Free energy of a mixed-spin Heisenberg cluster on the cube

Quantum spins a, c, e, g of size 1/2 and b, d, f, h of size 3/2 have H = ΣJ S·S′ = a·b + a·d + b·c + c·d + e·f + e·h + f·g + g·h − (a·e + b·h + c·g + d·f). With ħ and Boltzmann's constant 1, bound F = −T ln Z at T = 2.

Bounds are rounded outwards (lower ones down, upper ones up), and the gaps between them come from the printed numbers.

There are 2⁴ × 4⁴ = 4096 states. With X = S(S + 1) = 3/4 and 15/4, the means mₙ of Hⁿ over them are m₁ = 0, m₂ = ΣJ²XX′/3 = (8×(3/4)×(15/4) + 2×(3/4)² + 2×(15/4)²)/3 = 69/4 and, with no triangles, m₃ = −ΣJ³XX′/6 = −(8×(3/4)×(15/4) − 2×(3/4)² − 2×(15/4)²)/6 = 9/8. Exact integer traces give the next ones as 26427/32, 3435/32, 3987699/64, 908229/128.

Adding angular momenta, a·(b + d) ≥ −2, −a·e ≥ −1/4, c·(b + d) ≥ −2, −b·h ≥ −9/4, −c·g ≥ −1/4, −d·f ≥ −9/4, e·(f + h) ≥ −2 and g·(f + h) ≥ −2, so H ≥ −13. Likewise b·(a + c) ≤ 3/2, d·(a + c) ≤ 3/2, −a·e ≤ 3/4, −b·h ≤ 15/4, −c·g ≤ 3/4, −d·f ≤ 15/4, f·(e + g) ≤ 3/2 and h·(e + g) ≤ 3/2, so H ≤ 15.

Z/4096 is the mean over the spectrum of φ(x) = exp(−(1/2)x), whose derivatives alternate in sign. A Gauss, Radau or Lobatto rule replaces the spectrum by a few weighted nodes with the same first K moments. It fixes none, one or both of those two ends as nodes, and the others are the roots of an orthogonal polynomial. By Hermite's remainder it overestimates Z if it has a node at −13, and otherwise underestimates it.
K = 2: Radau gives (69/745) φ(−13) + (676/745) φ(69/52) ≈ 61.60 + 0.47, so F ≥ −24.893.
   Radau gives (300/323) φ(−23/20) + (23/323) φ(15) ≈ 1.6506 + 4×10⁻⁵, so F ≤ −17.637.
K = 3: Lobatto gives 0.054343 φ(−13) + 0.90995 φ(89/474) + 0.035707 φ(15) ≈ 36.146 + 0.828 + 2×10⁻⁵, so F ≥ −23.856.
   Gauss, from the roots of 92x² − 6x − 1587, gives 0.50393 φ(−4.1208) + 0.4961 φ(4.186) ≈ 3.955 + 0.061, so F ≤ −19.416.
K = 4: Radau, from the roots of 112312x² − 300304x − 1548621, gives 0.01822 φ(−13) + 0.62717 φ(−2.6097) + 0.3546 φ(5.284) ≈ 12.119 + 2.312 + 0.025, so F ≥ −21.978.
   Radau, from the roots of 50728x² + 109376x − 745471, gives 0.38063 φ(−5.0602) + 0.6088 φ(2.904) + 0.01053 φ(15) ≈ 4.779 + 0.143 + 6×10⁻⁶, so F ≤ −19.822.
K = 5: Lobatto, from the roots of x² − 0.50782x − 14.195, gives 0.01183 φ(−13) + 0.5151 φ(−3.522) + 0.4674 φ(4.030) + 0.005638 φ(15) ≈ 7.87 + 3.00 + 0.06 + 3×10⁻⁶, so F ≥ −21.419.
   Gauss, from the roots of 1036696x³ − 66884x² − 49627459x − 12534, gives 0.181004 φ(−6.88656) + 0.6397 φ(−0.0002526) + 0.1793 φ(6.951) ≈ 5.664 + 0.640 + 0.006, so F ≤ −20.319.
K = 6: Radau, from the roots of x³ − 4.2127x² − 36.779x + 57.185, gives 0.0060492 φ(−13) + 0.31120 φ(−5.130) + 0.57313 φ(1.404) + 0.10962 φ(7.938) ≈ 4.024 + 4.046 + 0.284 + 0.002, so F ≥ −20.882.
   Radau, from the roots of x³ + 3.30830x² − 40.5986x − 49.5772, gives 0.1195 φ(−7.730) + 0.595952 φ(−1.15078) + 0.2821 φ(5.573) + 0.002490 φ(15) ≈ 5.701 + 1.059 + 0.017 + 1×10⁻⁶, so F ≤ −20.462.

Twenty traces took 17 s. Gaps are relative to −T ln 4096 − F, which is 4.02 at the last row's midpoint, and some odd K are skipped.
K | F ≥ | F ≤ | gap
6 | −20.882 | −20.462 | 10%
7 | −20.756 | −20.587 | 4.2%
8 | −20.678 | −20.622 | 1.4%
9 | −20.662 | −20.643 | 0.47%
10 | −20.6532 | −20.6480 | 0.13%
12 | −20.65098 | −20.65064 | 0.0085%
14 | −20.650822 | −20.650806 | 0.00040%
15 | −20.6508160 | −20.6508127 | 8.2×10⁻⁵%
For the lower bound at K = 6, the bond-by-bond floor −15 gives −21.083, and the floor −12.46 from a certified diagonalization gives −20.836.

The susceptibility has χT = tr M²e^(−H/T)/Z, with M = ΣSᶻ. The same rules bound that trace, on the spectrum weighted by M², and it is divided by the opposite bound on Z. The mean of M² over all states is ΣX/3 = 6, that of M²H is (2/9)ΣJXX′ = −3/2, and higher powers of H give 361/4, −1551/16, 3911, −138899/16. With K = 12:
T | F ≥ | F ≤ | χT ≥ | χT ≤
8 | −67.613 | −67.612 | 6.095 | 6.096
4 | −35.378 | −35.377 | 6.066 | 6.067
2 | −20.651 | −20.650 | 5.959 | 5.962
1 | −15.24 | −15.18 | 5.77 | 6.36
1/2 | −13.86 | −13.41 | 2.83 | 14.69